The 1sσ level of CH⁶⁺ at R = 0.25 bohr

An electron in ℝ³ has H = −½Δ − 6/r_A − 1/r_B in atomic units, with A and B fixed 0.25 apart. In ξ = (r_A+r_B)/0.25 and η = (r_B−r_A)/0.25, 1sσ has axial angular momentum m = 0, no node in ξ and no node in η. We enclose the 1sσ eigenvalue E.

Bounds are rounded outwards (lower ones down, upper ones up). Gaps and percentages come from the printed numbers, unless stated otherwise.

At R = 0 the level is the 1s state of charge 7, at −49/2. At large R, 1sσ becomes A's n = 1 parabolic state with n₁ = 0, n₂ = 0, at −18.

With E = −32p², 2r_Ar_B(H−E) splits into
X = −∂(ξ²−1)∂ + p²(ξ²−1) − 1.75ξ on ξ > 1 and Y = −∂(1−η²)∂ + p²(1−η²) − 1.25η on |η| < 1.
Let α be X's lowest eigenvalue, and β Y's lowest. Both grow with p, and they cancel at the p of 1sσ. So any p and λ with α ≥ λ ≥ −β prove E ≥ −32p², and the reverse inequalities prove the reverse.

For a lower bound take p = 0.825 and λ = −0.17, and put ν = 1.75/2p = 35/33 and x = 1.65(ξ−1). Expand in Laguerre functions, f = e^(−x/2) Σ cₖLₖ(x). X is the diagonal 3.3(k+1/2) − ν(ν−1) − 1.75, plus D†D with D = x d/dx + x/2 − 2/33. D†D is a sum of squares that link neighbouring k. Dropping the squares that reach k ≥ 2 can only lower X + 0.17. It leaves a diagonal tail ≥ 6.60 and this form, exact in the proof and rounded here:
0.005721c₀² + 3.306c₁² + (0.06061c₀ + c₁)².
Gaussian elimination, here and below on the exact form, gives the pivots 0.00939 (c₀), 3.91 (c₁). Each negative one counts an eigenvalue under λ, and with no negative pivot, α ≥ −0.17.

On series Σ (2l+1)uₗPₗ(η) of Legendre polynomials, Y − 0.17 has the form Σ [(2l+1)(l²+l−1.42)uₗ² + 1.25(l+1)(uₗ−uₗ₊₁)² + 0.680625(l+1)(l+2)(uₗ−uₗ₊₂)²/(2l+3)]. Dropping the squares that reach l ≥ 4 leaves a tail ≥ 18.58 and this symmetric 4×4 band matrix:
l | diagonal | to l+1 | to l+2 | pivot
0 | 0.2838 | −1.25 | −0.4538 | 0.284
1 | 6.307 | −2.5 | −0.8168 | 0.800
2 | 29.60 | −3.75 | – | 3.58
3 | 78.63 | – | – | 58.4
With no negative pivot, β ≥ 0.17 and E ≥ −32(0.825)² ≥ −21.78.

For an upper bound keep every square, but set the coefficients with k ≥ 2 or l ≥ 4 to zero, which can only raise α and β. At p = 0.82, λ = −0.175 and ν = 175/164, X + 0.175 gives
−0.006572c₀² + 3.273c₁² + (0.06707c₀ + c₁)² + (−0.9329c₁)²,
which is about −0.0021 at (c₀, c₁) = (1, 0), so α < −0.175. Y − 0.175 gives Σ [(2l+1)(l²+l−1.425)uₗ² + 1.25(l+1)(uₗ−uₗ₊₁)² + 0.6724(l+1)(l+2)(uₗ−uₗ₊₂)²/(2l+3)], which is about −0.79 at (u₀, u₁, u₂, u₃) = (23, 5, 1, 0). So β < 0.175 and E < −21.51.

Keeping N Laguerre and L Legendre terms, and tuning p, gives these bounds on E. The spreads are the distances between the two bounds on α, and on β, at the true p.
N | L | α spread | β spread | lower | upper | gap/(−E) | time
0 | 0 | – | – | −61.3 | none | – | 7 ms
2 | 2 | 0.0002 | 0.5 | −31.4 | −21.2 | 47% | 6 ms
2 | 4 | 0.0002 | 0.001 | −21.640 | −21.622 | 0.083% | 5 ms
3 | 6 | 2×10⁻⁵ | 2×10⁻⁷ | −21.62359 | −21.62339 | 0.00092% | 7 ms
4 | 6 | 2×10⁻⁶ | 2×10⁻⁷ | −21.623471 | −21.623442 | 0.00013% | 5 ms
5 | 6 | 4×10⁻⁷ | 2×10⁻⁷ | −21.6234562 | −21.6234498 | 3.0×10⁻⁵% | 6 ms
6 | 8 | 8×10⁻⁸ | <10⁻¹¹ | −21.62345195 | −21.62345101 | 4.3×10⁻⁶% | 10 ms
The first row, with no squares, solves 2p + 0.875/p − 0.765625/p² = 3. With long cuts but one whole group of squares omitted, the bound is −35.7 without 1.25(1−η) (65% too low), −29.2 without p²(1−η²) (35% too low) and −21.663 without D†D (0.18% too low).

Uncertified, the eigenfunctions of X and Y for 1sσ have ⟨ξ⟩ = 1.624, ⟨ξ²⟩ = 3.026, ⟨η⟩ = 0.396 and ⟨η²⟩ = 0.405. So ⟨1/r_A⟩ = 8(1.624 + 0.396)/(3.026 − 0.405) = 6.17, ⟨1/r_B⟩ = 8(1.624 − 0.396)/(3.026 − 0.405) = 3.75. Their unrounded values give ⟨−½Δ⟩ = 19.1 and, by the virial theorem, dE/dR = 9.9.

Changing the number of η nodes from 0, cuts that reach a gap of 0.01% before rounding give:
level | ξ, η nodes | p | N | L | E
1sσ | 0, 0 | 0.82 | 3 | 5 | [−21.624, −21.623]
2pσ | 0, 1 | 0.45 | 2 | 5 | [−6.3724, −6.3717]
3dσ | 0, 2 | 0.29 | 3 | 5 | [−2.7360, −2.7357]
4fσ | 0, 3 | 0.22 | 4 | 6 | [−1.5331, −1.5330]
5gσ | 0, 4 | 0.18 | 5 | 7 | [−0.98043, −0.98042]